Keeping one direction of a positive remainder for a quartic potential on the line

A particle on the line has H = −d²/dx² + V with V = 2x⁴ + 9x² − |x| (ħ²/2m = 1). E₀ is its lowest energy among odd states. Compare V with a solvable potential, then improve that bound by the Cauchy–Schwarz inequality.

Bounds are rounded outwards (lower ones down, upper ones up). Percentages come from the rounded numbers as printed.

Writing ψ = xf(|x|) makes f a radial function in 3 dimensions, with ∇²f = f″ + 2f′/x and weight x². Below, x stands for |x|.

With the Coulomb potential V₀ = −4/x, H₀ has levels eₙ = −4/(n + 1)². It has φ = e^(−2x) at energy e₀ = −4 and a gap Δ = 3 above it. The remainder P = V − V₀ − 28/3 is nonnegative,
  x(V − V₀ − 28/3) = 2x⁵ + 9x³ − x² − 28x/3 + 4 = x(x − 1/2)²(2x² + 2x + 21/2) + 9(x − 2/3)² + x/24 ≥ 0
and dropping it gives E₀ ≥ −4 + 28/3 = 16/3.

Keep instead P ≥ |Pφ⟩⟨Pφ|/⟨P⟩ and H₀ ≥ e₀ + Δ(1 − |φ⟩⟨φ|). Their sum exceeds e₀ by at least the lower eigenvalue δ of a 2 × 2 matrix on the span of φ and Pφ, with trace Δ + ⟨P²⟩/⟨P⟩ and determinant Δ⟨P⟩. Averaging over the normalized φ², ⟨xⁿ⁺¹⟩/⟨xⁿ⟩ = (n + 3)/4, so ⟨1/x²⟩ = 8, ⟨1/x⟩ = 2, ⟨x⟩ = 3/4, ⟨x²⟩ = 3/4, ⟨x³⟩ = 15/16, ⟨x⁴⟩ = 45/32, ⟨x⁵⟩ = 315/128, ⟨x⁶⟩ = 315/64 and ⟨x⁸⟩ = 14175/512. Then
  ⟨P⟩ = ⟨2x⁴ + 9x² − x − 28/3 + 4/x⟩ = 45/16 + 27/4 − 3/4 − 28/3 + 8 = 359/48
  ⟨P²⟩ = ⟨4x⁸ + 36x⁶ − 4x⁵ + 131x⁴/3 − 2x³ − 167x² + 272x/3 + 712/9 − 224/(3x) + 16/x²⟩ = 14175/128 + 2835/16 − 315/32 + 1965/32 − 15/8 − 501/4 + 68 + 712/9 − 448/3 + 128 = 389543/1152
  trace = 3 + (389543/1152)/(359/48) = 415391/8616 and determinant = 359/16
so E₀ ≥ 16/3 + δ = 16/3 + 415391/17232 − √((415391/17232)² − 359/16) > 5.80. From above, φ itself gives E₀ ≤ 16/3 + 359/48 = 205/16 < 12.82.

The state f = e^(−a²x²/2) has ⟨xⁿ⁺²⟩/⟨xⁿ⟩ = (n + 3)/(2a²) and ⟨x⟩ = 2/(√π·a), and kinetic energy 3a²/2. So ⟨H⟩ = 3a²/2 + 15/(2a⁴) + 27/(2a²) − 2/(√π·a), which has a minimum near a = 1.83, and a = 2 gives E₀ ≤ 6 + 15/32 + 27/8 − 1/√π = 315/32 − 1/√π < 9.28.

So 5.80 ≤ E₀ ≤ 9.28, a gap of 38% of the height above the bottom of the well (9.12). Numerically (uncertified) E₀ ≈ 9.097. On the same scale the lower bounds 5.33 and 5.80 miss it by 41% and 36%, and the upper bounds 12.82 and 9.28 by 41% and 2.0%. The projection recovers 12% of what dropping P lost. Temple's inequality can't use this φ and this gap, because ⟨P⟩ ≥ Δ.